Weighted clusters for the spin-1/2 Heisenberg model on the pendant-spin ruby lattice, J = (1, −1, 0.5)

Spins 1/2 sit on the infinite ruby lattice with one extra site hanging from every site. Its 2D cell has twelve sites (A1 to A6, B1 to B6), and A4(0,1) is A4 shifted by (0,1) cells. Each cell's 18 bonds form three symmetry classes:
class 1, J₁ = 1: A1–A3, A1–A6, A2–A4, A2–A5, A3–A6, A4–A5 (making triangles)
class 2, J₂ = −1: A1–A2, A1–A4(0,1), A2–A3(−1,0), A3–A5(0,1), A4–A6(−1,0), A5–A6 (making hexagons)
class 3, J₃ = 0.5: A1–B1, A2–B2, A3–B6, A4–B3, A5–B4, A6–B5 (to the pendant sites, making dimers)
H = Σ J Sᵢ·Sⱼ counts each bond once, with ħ = 1. Bound the ground-state energy per site, e.

Bounds are rounded outwards (lower ones down, upper ones up). Unless stated otherwise, gaps and percentages come from the printed numbers.

Let c₁, c₂, c₃ be the means of ⟨S·S⟩ over each class. Then e = 0.5 c₁ − 0.5 c₂ + 0.25 c₃. Adding angular momenta shows −c₂ ≥ −1/4 on a bond and 2c₁ + c₃ ≥ −5/4 on a three-arm star (A1, A3, A6, B1). Multiplying by 0.5 and 0.25 and summing gives e ≥ −0.4375.

Any state bounds e from above. These repeat a unit along the given cell vectors, perhaps with commuting or disjoint gates on top, so that interval arithmetic can evaluate them on the infinite lattice.
optimized unit | repeated by | e ≤
24 unentangled spins | (1,0) (1,−2) | −0.2291
24 spins with 36 commuting gates exp(−iθSᶻSᶻ), one a bond, in local axes | (1,0) (1,−2) | −0.2790
two 12-site clusters | (1,0) (1,−2) | −0.2870
two 12-site clusters joined by four 4-site gates | (1,0) (1,−2) | −0.2921

For Anderson's cluster bound, spread one cell's total couplings, 6 for c₁, −6 for c₂ and 3 for c₃, over the matching terms in a cluster, to make an operator W. Averaged over its symmetry copies, ⟨W⟩ = 12e in the ground state, so e ≥ λ/12 for its lowest eigenvalue λ. The weights can be tuned, and other terms added with weights that cancel over equivalent places, since neither changes that average. These are five of 38 clusters tried with tuned weights, each the best trade-off of bound and simplicity in its size range, except II, picked as a weaker contrast:
I, a class-2 bond with six of its eight neighbours: A1, A2, A5, A6, A3, A4, B1, B2
II, a square with four of its ten neighbours: A1, A2, A5, A6, B1, B2, B4, B5
III, a square with six of its ten neighbours: A1, A2, A5, A6, A3, A4, B1, B2, B4, B5
IV, a square with eight of its ten neighbours and one further site: A1, A2, A5, A6, A3, A4, B2, B4, B1, B5, A3(−1,0), A3(0,−1), B3
V, a square with its ten neighbours and two further sites: A1, A2, A5, A6, A3, A4, B3, B6, B1, B2, B4, B5, A3(−1,0), A3(0,−1), A4(1,0), A4(0,1)

The table has certified lower bounds on e, with the number of free weights in brackets. The gap is from a row's best bound to the best trial state's energy, relative to that energy's magnitude, 0.2921.
cluster | sites | bonds by class | equal weights | tuned weights | added pair terms | added four-site terms | gap | seconds
I | 8 | 6+2+2 | −0.3786 | −0.3366 (3) | −0.3362 (5) | −0.3345 (16) | 15% | 0.2
II | 8 | 2+2+4 | −0.4654 | none free | none free | none free | 59% | 0.1
III | 10 | 6+2+4 | −0.3387 | −0.3342 (1) | −0.3342 (2) | −0.3338 (3) | 14% | 0.3
IV | 13 | 6+4+5 | −0.3359 | −0.3271 (6) | −0.3247 (21) | not run | 11% | 2
V | 16 | 6+6+6 | −0.3355 | −0.3236 (3) | −0.3211 (11) | not run | 9.9% | 21
On V, tuned weights close 27% of the gap from −0.3355 and added pair terms 5.8%.

Number the sites of V from 1 to 16. Each row's terms share its weight evenly.
for | terms | equal weight | mean in a ground state of that W | tuned weight
c₁ | 1–4, 2–3 | 2 | −0.303 | 2.2
c₁ | 1–5, 2–6, 3–6, 4–5 | 4 | −0.131 | 3.8
c₂ | 1–2, 3–4 | −2 | 0.191 | −4.1
c₂ | 1–16, 2–13, 3–14, 4–15 | −4 | 0.234 | −1.9
c₃ | 1–9, 2–10, 3–11, 4–12 | 2 | −0.456 | 2.7
c₃ | 5–8, 6–7 | 1 | −0.664 | 0.3
Equal weights let c₁ be −0.303 on 1–4 but −0.131 on the equivalent 1–5. Tuning gives these two terms the weights 1.1 and 0.95, and both means become −0.195 in a mixture of the tuned W's lowest states. For total Sᶻ = 0, 1, 2, 3, 4, W's lowest levels are −3.8834, −3.8834, −3.8533, −3.6792, −3.4716, and no other sector goes below the least of them. With these rounded weights, interval Cholesky factorization proves W ≥ −3.8835, so e ≥ −0.3237. The table's −0.3236 comes from a separate certificate, with the weights tuned to seven decimals.

That optimum still tells apart operators that the lattice makes equivalent. Added terms equalize the sets (a), (b) and (c) in turn, each the best of up to four tried, using four of the eight further free weights.
set | added terms | mean just before its turn | weight
(a) | S·S on 1–8, 2–7, 3–7, 4–8 | 0.113 | −1.1
(a) | S·S on 1–12, 2–11, 3–10, 4–9 | 0.124 | 0.3
(a) | S·S on 5–9, 5–12, 6–10, 6–11 | 0.131 | 0.8
(b) | S·S on 1–10, 2–9, 3–12, 4–11 | −0.268 | 0.3
(b) | S·S on 9–16, 10–13, 11–14, 12–15 | −0.315 | −0.3
(c) | S·S on 1–7, 2–8, 3–8, 4–7 | 0.093 | −0.3
(c) | S·S on 9–15, 10–14, 11–13, 12–16 | 0.117 | 0.3
The six earlier weights are now 2.6, 3.4, −3.2, −2.8, 2.8, 0.2. With this rounding, W ≥ −3.8641, so e ≥ −0.3221, a gain of 0.0016. With unrounded weights, the three steps bring 42%, 35% and 23% of the gain. The table's −0.3211 comes from a separate certificate, with all eleven free weights tuned to seven decimals.

The best lower bound is the table's entry for V with added pair terms, whose certificate isn't printed. So −0.3211 ≤ e ≤ −0.2921, which is 0.0630 to 0.0920 below the unentangled state's −0.2291. Diagonalizing 12 sites with periods (1,0) (0,1) gives an uncertified −0.2848, which the upper bound rules out for the infinite lattice.
uncertified mean | optimum of cluster V | best trial state | difference × coefficient in e
c₁ | −0.1937 | −0.1774 | 0.0082
c₂ | 0.2101 | 0.1602 | 0.0250
c₃ | −0.4765 | −0.4934 | −0.0042
The last column adds up to 0.0290, which is cluster V's gap.

Retuning cluster IV, without added terms, at other values of J₂ gives these bounds, beside its uncertified means:
J₂ | e ≥ | c₁ | c₂ | c₃
−1.75 | −0.4128 | −0.19 | 0.24 | −0.44
−1.5 | −0.3835 | −0.19 | 0.23 | −0.46
−1.25 | −0.3548 | −0.19 | 0.23 | −0.47
−0.75 | −0.3012 | −0.20 | 0.20 | −0.51
−0.5 | −0.2783 | −0.20 | 0.16 | −0.55
0 | −0.2544 | −0.21 | 0.00 | −0.60
Used as a trial state at another J₂, the original ground state has energy e + (0.5 c₂)(J₂ + 1), which can't be below that row's bound. Since e ≤ −0.2921, J₂ = 0 gives c₂ ≥ (−0.2544 + 0.2921)/0.5 ≥ 0.075.